Temple and Schur bounds for Ni₂Cu₂ as a butterfly

Sites 1, 2 are Ni²⁺ (s = 1); sites 3, 4 are Cu²⁺ (s = 1/2). H = Σ J Sᵢ·Sⱼ over 5 bonds (model values, cm⁻¹):
J = 80 on 2–4
J = 60 on 1–3, 2–3
J = 40 on 1–4
J = 8 on 1–2
Bound E(S), the lowest energy of total spin S, and find the ground state's spin.

Bounds are rounded outwards (lower ones down, upper ones up), and the squared elements w and the terms of Schur's sum are rounded up. Errors and differences come from the printed numbers.

With S(…) summing spins, H is H₀ = 8 S₁·S₂ + 60 S(1,2)·S(3,4) plus V = −20 S₁·S₄ + 20 S₂·S₄. If S(1,2) and S(3,4) have spins a and b, H₀ has Kambe's levels ε = −26 a(a+1) − 30 b(b+1) + 30 S(S+1) − 16. Piece by piece,
  −20 S₁·S₄ ≥ −20×1×(1/2) = −10
  20 S₂·S₄ ≥ −20×(1/2)×(1 + 1) = −20
So V ≥ −10 − 20 = −30.

By Weyl, a sector's nth level is at least its nth ε − 30; ρ is this bound for n = 2. Its first Kambe state has ⟨H⟩ = η ≥ E, where each bond of V adds J × projection factors × the dot product of the groups it joins. V's squared elements w to other states follow from 6j symbols, and only nonzero ones are listed. Temple gives E ≥ η − Σw/(ρ − η) if η < ρ. The Schur complement gives E ≥ L if L < ρ and Σ w/(ε − 30 − L) ≤ η − L.

S = 1, 4 multiplets: (a, b) = (2, 1) at ε = −172, (1, 1) at −68, (0, 1) at −16, (1, 0) at −8.
  η = −172 − 20×(1/2)×(1/2)×(−3) + 20×(1/2)×(1/2)×(−3) = −172, and ρ = −98.
  To (1, 1) at −68: w = (−20 − 20)²×5/48 < 166.7
  To (1, 0) at −8: w = (−20 − 20)²×5/24 < 333.4
  Temple: E ≥ −172 − 500.1/74 ≥ −178.76.
  Schur: L = −176.53 works, as 166.7/78.53 + 333.4/138.53 ≤ 2.123 + 2.407 = 4.53 ≤ 4.53.

S = 0, 2 multiplets: (a, b) = (1, 1) at ε = −128, (0, 0) at −16.
  η = −128 − 20×(1/2)×(1/2)×(−2) + 20×(1/2)×(1/2)×(−2) = −128, and ρ = −46.
  To (0, 0) at −16: w = (−20 − 20)²×1/2 = 800
  Temple: E ≥ −128 − 800/82 ≥ −137.76.
  Schur: L = −136.81 works, as 800/90.81 ≤ 8.81 ≤ 8.81.

Diagonalization certifies −175.546 ≤ E(1) ≤ −175.545. Errors from that upper end, relative to η − E ≈ −172 + 175.545 = 3.545, with Schur and Ritz keeping the lowest Kambe states exactly:
  Weyl: ≥ −202 (746%)
  Temple: ≥ −178.76 (91%)
  1 state: ≥ −176.53 (28%), ≤ −172 (100%)
  2 states: ≥ −176.02 (13%), ≤ −173.57 (56%)
  3 states: ≥ −175.97 (12%), ≤ −173.63 (54%)

For other spins Weyl gives E(2) ≥ −82 from (2, 1), E(3) ≥ 98 from (2, 1). So S = 1 is lowest, by between −136.81 + 175.545 = 38.735 and −128 + 175.546 = 47.546 cm⁻¹.